A lower bound worked in full for NCl₂⁺ with Cl1–N–Cl2 at 150°, (4e, 3o)

The model geometry is C2v, with these bond lengths in Å: each N–Cl 1.61. Angle: Cl1–N–Cl2 118°. From there the angle Cl1–N–Cl2 is set to 150°. H is the Coulomb Hamiltonian of 4 electrons in the 3 natural orbitals of a ¹A₁ CASSCF/cc-pVDZ solution, with 18 inner orbitals (9 a₁, 1 a₂, 1 b₁, 7 b₂) kept full.

Orbitals (C2v labels; main atomic weights):
1 (a₂): nonbonding π; Cl 3p 100%
2 (b₁): π(N–Cl); Cl 3p 62%, N 2p 37%
3 (b₁): π*(N–Cl); N 2p 61%, Cl 3p 36%

With E_pq = Σ_σ a†_pσ a_qσ, and leaving out the constant energy of the nuclei and inner orbitals, H = Σ h_pq E_pq + ½ Σ (pq|rs)(E_pq E_rs − δ_qr E_ps). The integrals below, rounded to whole millihartrees (mEh), define this finite model, whose lower bounds say nothing about the continuum. Those not related to them by permutation symmetry are zero.
h₁₁ = −1653, h₂₂ = −1789, h₃₃ = −1548, h₂₃ = 60
(11|11) = 358, (22|22) = 377, (33|33) = 457, (11|22) = 337, (11|33) = 330, (22|33) = 400
(12|12) = 125, (13|13) = 80, (23|23) = 108
(11|23) = 32, (12|13) = 95, (22|23) = −48, (23|33) = −92

Enclose its lowest singlet energy E by a trial state and a certificate short enough to check.

Energy bounds are rounded outwards (lower ones down, upper ones up), and floors on eigenvalues are rounded down. Gaps come from the printed energies.

The determinant Φ with occupations |220⟩ has E₀ = 2h₁₁ + 2h₂₂ + (11|11) + (22|22) + 4(11|22) − 2(12|12) = −5051. These orthogonal functions have its spin:
E₃₂²Φ/2, with coupling to Φ (23|23) = 108, lies −2h₂₂ + 2h₃₃ − (22|22) + (33|33) − 4(11|22) + 4(11|33) + 2(12|12) − 2(13|13) = 624 above it
E₃₁²Φ/2, with coupling to Φ (13|13) = 80, lies −2h₁₁ + 2h₃₃ − (11|11) + (33|33) − 4(11|22) + 4(22|33) + 2(12|12) − 2(23|23) = 595 above it
On Φ and these, H − E₀ has the lower triangle [0; 108, 624; 80, 125, 595]. The coefficients 1, −0.15, −0.1 give E ≤ −5051 − 24.66/1.0325 ≤ −5074.88. Full CI, which is numerically exact, gives E ≤ −5074.888, so the correlation energy E₀ − E is 23.888 mEh.

On 4 electrons, H is a sum over pairs of K = (h + h′)/3 + v, where h and h′ act on the pair's two electrons and v is their repulsion. A singlet has on average 3 singlet and 3 triplet pairs. Each costs at least K's lowest eigenvalue for its spin (the D condition). The normalized pair 11 has 2×(−1653)/3 + 358 = −744.0, and 12 has (−1653 − 1789)/3 + 337 ± 125. Here are K's blocks, as rounded lower triangles, each with a floor on its eigenvalues that was proved by exact elimination.
Singlet 11, 22, 23, 33: [−744.0; 125.0, −815.7; 134.4, −39.6, −604.3; 80.0, 108.0, −101.8, −575.0] ≥ −949.6
Singlet 12, 13: [−685.3; 147.0, −657.0] ≥ −818.9
Triplet 12, 13: [−935.3; −43.0, −817.0] ≥ −949.4
Triplet 23: at least −820.4
So E ≥ −3×949.6 − 3×949.4 = −5697.0, a gap of 2604% of the correlation energy.

Holes give the Q condition. The full shell has the Fock elements F₁₁ = −1653 + 358 + 2×337 − 125 + 2×330 − 80 = −166, F₂₂ = −1789 + 377 + 2×337 − 125 + 2×400 − 108 = −171, F₃₃ = −1548 + 457 + 2×330 − 80 + 2×400 − 108 = 181 and F₂₃ = −111, and the energy tr(h + F) = −5146. Its 2 holes have −F for h and the same repulsion, and form one singlet pair.
Singlet 11, 22, 23, 33: [690.00; 125.00, 719.00; 134.35, 89.10, 498.00; 80.00, 108.00, 26.87, 95.00] ≥ 71.11
Singlet 12, 13: [799.00; 238.00, 395.00] ≥ 284.83
So E ≥ −5146 + 71.11 = −5074.89, which is exact but for rounding, since any state of one pair is allowed.